Temple–Kato bounds from the top down for a hindered plane rotor

(a) A plane rotor has H = −d²/dθ² + V with V = (1/20) cos θ + (1/10) cos 2θ + (1/20) cos 3θ, on 2π-periodic functions and in units of its rotational constant. E₀ < E₁ < … are its levels among states odd in θ. Starting from a crude lower bound on E₂, enclose E₁ and then E₀.
(b) As in (a), with V = (1/20) cos θ + (1/10) cos 2θ + cos 3θ.
(c) As in (a), with V = (1/20) cos θ + (1/10) cos 2θ + 2 cos 3θ.

Bounds are rounded outwards (lower ones down, upper ones up), and energy variances are rounded up. Gaps and percentages come from the rounded numbers as printed.

(a) Writing ψ = f(θ) sin θ turns H into −∇² + V on f, where ∇²f = f″ + 2f′ cot θ, with weight sin²θ, and V gains the constant 1. With c = cos θ ∈ [−1, 1] and the constant 1 included, V = c³/5 + c²/5 − c/10 + 9/10.

Without V, level n is n(n + 2). Since
  V − 5/6 = c³/5 + c²/5 − c/10 + 1/15 = (c − 1/4)²(c/5 + 3/10) + (3c/80 + 23/480) ≥ 0
min–max gives E₂ ≥ 8 + 5/6 = 53/6.

Write η for a state's mean energy and σ² for its variance. For χ = c, (H − 4)χ = c⁴/5 + c³/5 − c²/10 − c/10. Averaging over the normalized measure, ⟨cⁿ⁺²⟩/⟨cⁿ⟩ = (n + 1)/(n + 4) and odd moments vanish, so ⟨c²⟩ = 1/4, ⟨c⁴⟩ = 1/8 and ⟨c⁸⟩ = 7/128. Then
  ‖χ‖² = ⟨c²⟩ = 1/4
  (χ, (H − 4)χ) = ⟨c⁵/5 + c⁴/5 − c³/10 − c²/10⟩ = 1/40 − 1/40 = 0
  ‖(H − 4)χ‖² = ⟨c⁸/25 + 2c⁷/25 − 2c⁵/25 − 3c⁴/100 + c³/50 + c²/100⟩ = 7/3200 − 3/800 + 1/400 = 3/3200
so η₁ = 4 and σ₁² = (3/3200)/(1/4) = 3/800. As (H − E₁)(H − 53/6) ≥ 0, E₁ ≥ 4 − (3/800)/(53/6 − 4) = 46391/11600 > 3.99922.

Now E₁ ≥ 39/10 serves in Temple's inequality for the lowest level. For f = 1, (H − 9/10)f = c³/5 + c²/5 − c/10. With ⟨c⁶⟩ = 5/64 as well,
  (f, (H − 9/10)f) = ⟨c³/5 + c²/5 − c/10⟩ = 1/20
  ‖(H − 9/10)f‖² = ⟨c⁶/25 + 2c⁵/25 − c³/25 + c²/100⟩ = 1/320 + 1/400 = 9/1600
so η = 9/10 + 1/20 = 19/20 and σ² = 9/1600 − (1/20)² = 1/320. Thus E₀ ≥ 19/20 − (1/320)/(39/10 − 19/20) = 4479/4720 > 0.94894.

Since E₀ ≤ 19/20, also (H − 19/20)(H − E₁) ≥ 0, and χ gives Kato's E₁ ≤ 4 + (3/800)/(4 − 19/20) = 9763/2440 < 4.00123.

So 0.94894 ≤ E₀ ≤ 0.95000, a gap of 0.10% of the height above the bottom of the well (1.06). Numerically (uncertified) E₀ ≈ 0.949648. On the same scale the lower bound misses it by 0.067%, and the upper by 0.033%. The interval 3.99922 ≤ E₁ ≤ 4.00123, around the numerical 3.999639, is 0.066% of the numerical spacing.

(b) With c = cos θ ∈ [−1, 1] and the constant 1 included, V = 4c³ + c²/5 − 59c/20 + 9/10.

Without V, level n is n(n + 2). Since
  V + 1/8 = 4c³ + c²/5 − 59c/20 + 41/40 = (c − 1/2)²(4c + 647/160) + (5/32)(c + 3/10)² ≥ 0
min–max gives E₂ ≥ 8 − 1/8 = 63/8.

For χ = c − 1/8, (H − 4)χ = 4c⁴ − 3c³/10 − 119c²/40 + 43c/160 + 31/80. Averaging over the normalized measure, ⟨cⁿ⁺²⟩/⟨cⁿ⟩ = (n + 1)/(n + 4) and odd moments vanish, so ⟨c²⟩ = 1/4, ⟨c⁴⟩ = 1/8, ⟨c⁶⟩ = 5/64 and ⟨c⁸⟩ = 7/128. Then
  ‖χ‖² = ⟨c² − c/4 + 1/64⟩ = 1/4 + 1/64 = 17/64
  (χ, (H − 4)χ) = ⟨4c⁵ − 4c⁴/5 − 47c³/16 + 41c²/64 + 453c/1280 − 31/640⟩ = −1/10 + 41/256 − 31/640 = 3/256
  ‖(H − 4)χ‖² = ⟨16c⁸ − 12c⁷/5 − 2371c⁶/100 + 787c⁵/200 + 18863c⁴/1600 − 5861c³/3200 − 2287c²/1024 + 1333c/6400 + 961/6400⟩ = 7/8 − 2371/1280 + 18863/12800 − 2287/4096 + 961/6400 = 361/4096
so η₁ = 4 + (3/256)/(17/64) = 275/68 and σ₁² = (361/4096)/(17/64) − (3/68)² < 0.33. As (H − E₁)(H − 63/8) ≥ 0, E₁ ≥ 275/68 − 0.33/(63/8 − 275/68) > 3.957.

Now E₁ ≥ 31/8 serves in Temple's inequality for the lowest level. For f = 1 + c/2, (H − 1)f = 2c⁴ + 41c³/10 − 51c²/40 − 3c/2 − 1/10. With the same moments,
  ‖f‖² = ⟨c²/4 + c + 1⟩ = 1/16 + 1 = 17/16
  (f, (H − 1)f) = ⟨c⁵ + 81c⁴/20 + 277c³/80 − 81c²/40 − 31c/20 − 1/10⟩ = 81/160 − 81/160 − 1/10 = −1/10
  ‖(H − 1)f‖² = ⟨4c⁸ + 82c⁷/5 + 1171c⁶/100 − 3291c⁵/200 − 17719c⁴/1600 + 601c³/200 + 501c²/200 + 3c/10 + 1/100⟩ = 7/32 + 1171/1280 − 17719/12800 + 501/800 + 1/100 = 987/2560
so η = 1 + (−1/10)/(17/16) = 77/85 and σ² = (987/2560)/(17/16) − (8/85)² < 0.355. Thus E₀ ≥ 77/85 − 0.355/(31/8 − 77/85) > 0.786.

Since E₀ ≤ 77/85, also (H − 77/85)(H − E₁) ≥ 0, and χ gives Kato's E₁ ≤ 275/68 + 0.33/(275/68 − 77/85) < 4.150.

So 0.786 ≤ E₀ ≤ 0.906, a gap of 6.3% of the height above the bottom of the well (1.89). Numerically (uncertified) E₀ ≈ 0.8605. On the same scale the lower bound misses it by 3.9%, and the upper by 2.4%. The interval 3.957 ≤ E₁ ≤ 4.150, around the numerical 4.0605, is 6.0% of the numerical spacing. Note that η₁ ≈ 4.0441 lies below E₁, so it is no upper bound.

(c) With c = cos θ ∈ [−1, 1] and the constant 1 included, V = 8c³ + c²/5 − 119c/20 + 9/10.

Without V, level n is n(n + 2). Since
  V + 9/8 = 8c³ + c²/5 − 119c/20 + 81/40 = (c − 1/2)²(8c + 1287/160) + (5/32)(c + 3/10)² ≥ 0
min–max gives E₂ ≥ 8 − 9/8 = 55/8.

For χ = c − 1/4, (H − 4)χ = 8c⁴ − 9c³/5 − 6c² + 111c/80 + 31/40. Averaging over the normalized measure, ⟨cⁿ⁺²⟩/⟨cⁿ⟩ = (n + 1)/(n + 4) and odd moments vanish, so ⟨c²⟩ = 1/4, ⟨c⁴⟩ = 1/8, ⟨c⁶⟩ = 5/64 and ⟨c⁸⟩ = 7/128. Then
  ‖χ‖² = ⟨c² − c/2 + 1/16⟩ = 1/4 + 1/16 = 5/16
  (χ, (H − 4)χ) = ⟨8c⁵ − 19c⁴/5 − 111c³/20 + 231c²/80 + 137c/320 − 31/160⟩ = −19/40 + 231/320 − 31/160 = 17/320
  ‖(H − 4)χ‖² = ⟨64c⁸ − 144c⁷/5 − 2319c⁶/25 + 219c⁵/5 + 8681c⁴/200 − 486c³/25 − 47199c²/6400 + 3441c/1600 + 961/1600⟩ = 7/2 − 2319/320 + 8681/1600 − 47199/25600 + 961/1600 = 11153/25600
so η₁ = 4 + (17/320)/(5/16) = 417/100 and σ₁² = (11153/25600)/(5/16) − (17/100)² < 1.37. As (H − E₁)(H − 55/8) ≥ 0, E₁ ≥ 417/100 − 1.37/(55/8 − 417/100) > 3.66.

Now E₁ ≥ 18/5 serves in Temple's inequality for the lowest level. For f = 1 + c, (H − 1)f = 8c⁴ + 41c³/5 − 23c²/4 − 61c/20 − 1/10. With the same moments,
  ‖f‖² = ⟨c² + 2c + 1⟩ = 1/4 + 1 = 5/4
  (f, (H − 1)f) = ⟨8c⁵ + 81c⁴/5 + 49c³/20 − 44c²/5 − 63c/20 − 1/10⟩ = 81/40 − 11/5 − 1/10 = −11/40
  ‖(H − 1)f‖² = ⟨64c⁸ + 656c⁷/5 − 619c⁶/25 − 1431c⁵/10 − 7423c⁴/400 + 6687c³/200 + 4181c²/400 + 61c/100 + 1/100⟩ = 7/2 − 619/320 − 7423/3200 + 4181/1600 + 1/100 = 5981/3200
so η = 1 + (−11/40)/(5/4) = 39/50 and σ² = (5981/3200)/(5/4) − (11/50)² < 1.45. Thus E₀ ≥ 39/50 − 1.45/(18/5 − 39/50) = 937/3525 > 0.26.

Since E₀ ≤ 39/50, also (H − 39/50)(H − E₁) ≥ 0, and χ gives Kato's E₁ ≤ 417/100 + 1.37/(417/100 − 39/50) < 4.58.

So 0.26 ≤ E₀ ≤ 0.78, a gap of 20% of the height above the bottom of the well (2.63). Numerically (uncertified) E₀ ≈ 0.600. On the same scale the lower bound misses it by 13%, and the upper by 6.8%. The interval 3.66 ≤ E₁ ≤ 4.58, around the numerical 4.236, is 25% of the numerical spacing. Note that η₁ ≈ 4.170 lies below E₁, so it is no upper bound.